Anticommuting sets for seven Pauli strings on four qubits

Each site has a spin ½ with Pauli matrices X, Y, Z, and a string is a product of these. Enclose the lowest eigenvalue E₀ of
  (a) H = −Z₁ − Y₄ + X₁X₂ − Z₁X₂ − X₂Y₃ − X₁Z₃X₄ + Z₂Z₃Y₄
  (b) H = −Z₁ − 3Y₄ + X₁X₂ + 4Z₁X₂ + 2X₂Y₃ − 2X₁Z₃X₄ − 3Z₂Z₃Y₄
  (c) H = Z₁ − 2Y₄ + X₁X₂ − 2Z₁X₂ − X₂Y₃ + 2X₁Z₃X₄ − 2Z₂Z₃Y₄

Bounds are rounded outwards (lower ones down, upper ones up). Percentages come from the rounded numbers as printed.

(a) Giving each term its own lowest eigenvalue, E₀ ≥ −7. These terms anticommute:
  Z₁ with X₁X₂, X₁Z₃X₄
  Y₄ with X₁Z₃X₄
  X₁X₂ with Z₁X₂, Z₂Z₃Y₄
  Z₁X₂ with X₁Z₃X₄, Z₂Z₃Y₄
  X₂Y₃ with X₁Z₃X₄
  X₁Z₃X₄ with Z₂Z₃Y₄
A sum Σ aP of mutually anticommuting strings squares to Σ a², so it is at least −√(Σ a²). Splitting the terms into such groups,
  X₁X₂ − Z₁X₂ + Z₂Z₃Y₄ ≥ −√(1 + 1 + 1) = −√3
  −X₁Z₃X₄ − Y₄ ≥ −√(1 + 1) = −√2
  −Z₁ − X₂Y₃ ≥ −2 (term by term)
and E₀ ≥ −2 − √2 − √3 ≥ −5.1463.

Putting a = ⟨P⟩ gives Σ⟨P⟩² ≤ 1 on any such set. These inequalities can be added with weights, even where the sets overlap. The weighted sets
  4 × {Z₁, X₁X₂}
  4 × {X₂Y₃, X₁Z₃X₄}
  4 × {Y₄, X₁Z₃X₄}
  5 × {X₁X₂, Z₁X₂, Z₂Z₃Y₄}
  1 × {Z₁X₂, X₁Z₃X₄, Z₂Z₃Y₄}
add up to 4⟨Z₁⟩² + 4⟨Y₄⟩² + 9⟨X₁X₂⟩² + 6⟨Z₁X₂⟩² + 4⟨X₂Y₃⟩² + 9⟨X₁Z₃X₄⟩² + 6⟨Z₂Z₃Y₄⟩² ≤ 18. By Cauchy–Schwarz, with each squared coupling divided by its coefficient in that sum,
  ⟨H⟩² ≤ 18·(1/4 + 1/4 + 1/9 + 1/6 + 1/4 + 1/9 + 1/6) = 47/2,
so E₀ ≥ −√94/2 ≥ −4.8477.

For an upper bound, start from the state with Z₁ = X₂Y₃ = Y₄ = 1, Z₂Z₃ = −1. With c = cos θ and s = sin θ, U = exp(iθG/2) has U†PU = cP + i·sPG if P anticommutes with G. Apply U in turn for
  G = Z₁Y₂Z₃Y₄, c₁ = 21/29, s₁ = 20/29
  G = Y₁X₂, c₂ = 12/13, s₂ = 5/13
  G = X₁Z₃Z₄, c₃ = 40/41, s₃ = 9/41
Only products of the fixed strings have nonzero means in the starting state, so ⟨Z₁⟩ = c₂c₃ = 480/533, ⟨Y₄⟩ = ⟨X₂Y₃⟩ = c₃ = 40/41, ⟨X₁X₂⟩ = −s₂ = −5/13, ⟨Z₁X₂⟩ = s₁c₂c₃ = 9600/15457, ⟨X₁Z₃X₄⟩ = s₃ = 9/41, ⟨Z₂Z₃Y₄⟩ = −c₁c₂c₃ = −10080/15457. This gives ⟨H⟩ = −480/533 − 40/41 − 5/13 − 9600/15457 − 40/41 − 9/41 − 10080/15457 ≤ −4.7291.

Hence −4.8477 ≤ E₀ ≤ −4.7291, a gap of 2.5% of the trial energy's depth below the spectrum's mean (at 0). Numerically (uncertified) E₀ ≈ −4.7403, so the lower bound has 91% of the slack. In the numerical ground state the sets have Σ⟨P⟩² ≈ 0.96, 0.99, 0.99, 0.96, 0.86. Equality in the bound would need, among other things, ⟨X₁Z₃X₄⟩ ≈ 0.41 and ⟨Z₁⟩ ≈ 0.93, where that state has 0.25 and 0.89.

(b) Term by term, E₀ ≥ −16. Grouping the terms,
  X₁X₂ + 4Z₁X₂ − 3Z₂Z₃Y₄ ≥ −√(1 + 16 + 9) = −√26
  −2X₁Z₃X₄ − 3Y₄ ≥ −√(4 + 9) = −√13
  −Z₁ + 2X₂Y₃ ≥ −3 (term by term)
and E₀ ≥ −3 − √13 − √26 ≥ −11.7046.

The weighted sets
  1 × {Z₁, X₁X₂}
  2 × {X₂Y₃, X₁Z₃X₄}
  3 × {Y₄, X₁Z₃X₄}
  3 × {X₁X₂, Z₁X₂, Z₂Z₃Y₄}
  2 × {Z₁X₂, X₁Z₃X₄, Z₂Z₃Y₄}
add up to ⟨Z₁⟩² + 3⟨Y₄⟩² + 4⟨X₁X₂⟩² + 5⟨Z₁X₂⟩² + 2⟨X₂Y₃⟩² + 7⟨X₁Z₃X₄⟩² + 5⟨Z₂Z₃Y₄⟩² ≤ 11. By Cauchy–Schwarz,
  ⟨H⟩² ≤ 11·(1 + 9/3 + 1/4 + 16/5 + 4/2 + 4/7 + 9/5) = 3641/28,
so E₀ ≥ −11.4034.

For an upper bound, start from the state with Z₁ = Z₂Z₃ = Y₄ = 1, X₂Y₃ = −1. Apply U in turn for
  G = Z₁Y₂Z₃Y₄, c₁ = 3/5, s₁ = 4/5
  G = Y₁Z₃X₄, c₂ = 40/41, s₂ = −9/41
Then ⟨Z₁⟩ = ⟨Y₄⟩ = c₂ = 40/41, ⟨X₁X₂⟩ = 0, ⟨Z₁X₂⟩ = −s₁c₂ = −32/41, ⟨X₂Y₃⟩ = −c₂ = −40/41, ⟨X₁Z₃X₄⟩ = −s₂ = 9/41, ⟨Z₂Z₃Y₄⟩ = c₁c₂ = 24/41. This gives ⟨H⟩ = −40/41 − 3·(40/41) + 4·(−32/41) + 2·(−40/41) − 2·(9/41) − 3·(24/41) = −458/41 ≤ −11.1707.

Hence −11.4034 ≤ E₀ ≤ −11.1707, a gap of 2.1% of the trial energy's depth below the spectrum's mean (at 0). Numerically E₀ ≈ −11.2676, so the lower bound has 58% of the slack. In the ground state the sets have Σ⟨P⟩² ≈ 0.97, 1.00, 1.00, 0.97, 0.97. Equality in the bound would need, among other things, ⟨X₁Z₃X₄⟩ ≈ 0.28 and ⟨X₁X₂⟩ ≈ −0.24, where that state has 0.18 and −0.17.

(c) Term by term, E₀ ≥ −11. Grouping the terms,
  X₁X₂ − 2Z₁X₂ − 2Z₂Z₃Y₄ ≥ −√(1 + 4 + 4) = −3
  2X₁Z₃X₄ − 2Y₄ ≥ −√(4 + 4) = −2√2
  Z₁ − X₂Y₃ ≥ −2 (term by term)
and E₀ ≥ −5 − 2√2 ≥ −7.8285.

The weighted sets
  1 × {Z₁, X₁X₂}
  1 × {X₂Y₃, X₁Z₃X₄}
  2 × {Y₄, X₁Z₃X₄}
  1 × {X₁X₂, Z₁X₂, Z₂Z₃Y₄}
  2 × {Z₁X₂, X₁Z₃X₄, Z₂Z₃Y₄}
add up to ⟨Z₁⟩² + 2⟨Y₄⟩² + 2⟨X₁X₂⟩² + 3⟨Z₁X₂⟩² + ⟨X₂Y₃⟩² + 5⟨X₁Z₃X₄⟩² + 3⟨Z₂Z₃Y₄⟩² ≤ 7. By Cauchy–Schwarz,
  ⟨H⟩² ≤ 7·(1 + 4/2 + 1/2 + 4/3 + 1 + 4/5 + 4/3) = 1673/30,
so E₀ ≥ −7.4678.

For an upper bound, start from the state with Z₁ = −1, Z₂Z₃ = X₂Y₃ = Y₄ = 1. Apply U in turn for
  G = Z₁Y₂Z₃Y₄, c₁ = 21/29, s₁ = −20/29
  G = Y₁Z₃X₄, c₂ = 24/25, s₂ = −7/25
  G = Y₁X₂, c₃ = 40/41, s₃ = −9/41
Then ⟨Z₁⟩ = −c₂c₃ = −192/205, ⟨Y₄⟩ = ⟨X₂Y₃⟩ = c₂ = 24/25, ⟨X₁X₂⟩ = c₂s₃ = −216/1025, ⟨Z₁X₂⟩ = −s₁c₂c₃ = 768/1189, ⟨X₁Z₃X₄⟩ = s₂c₃ = −56/205, ⟨Z₂Z₃Y₄⟩ = c₁c₂c₃ = 4032/5945. This gives ⟨H⟩ = −192/205 − 2·(24/25) − 216/1025 − 2·(768/1189) − 24/25 + 2·(−56/205) − 2·(4032/5945) ≤ −7.2219.

Hence −7.4678 ≤ E₀ ≤ −7.2219, a gap of 3.4% of the trial energy's depth below the spectrum's mean (at 0). Numerically E₀ ≈ −7.2617, so the lower bound has 84% of the slack. In the ground state the sets have Σ⟨P⟩² ≈ 0.93, 0.99, 0.99, 0.93, 0.94. Equality in the bound would need, among other things, ⟨X₁X₂⟩ ≈ −0.47, ⟨X₁Z₃X₄⟩ ≈ −0.37 and ⟨Z₁⟩ ≈ −0.94, where that state has −0.29, −0.30 and −0.92.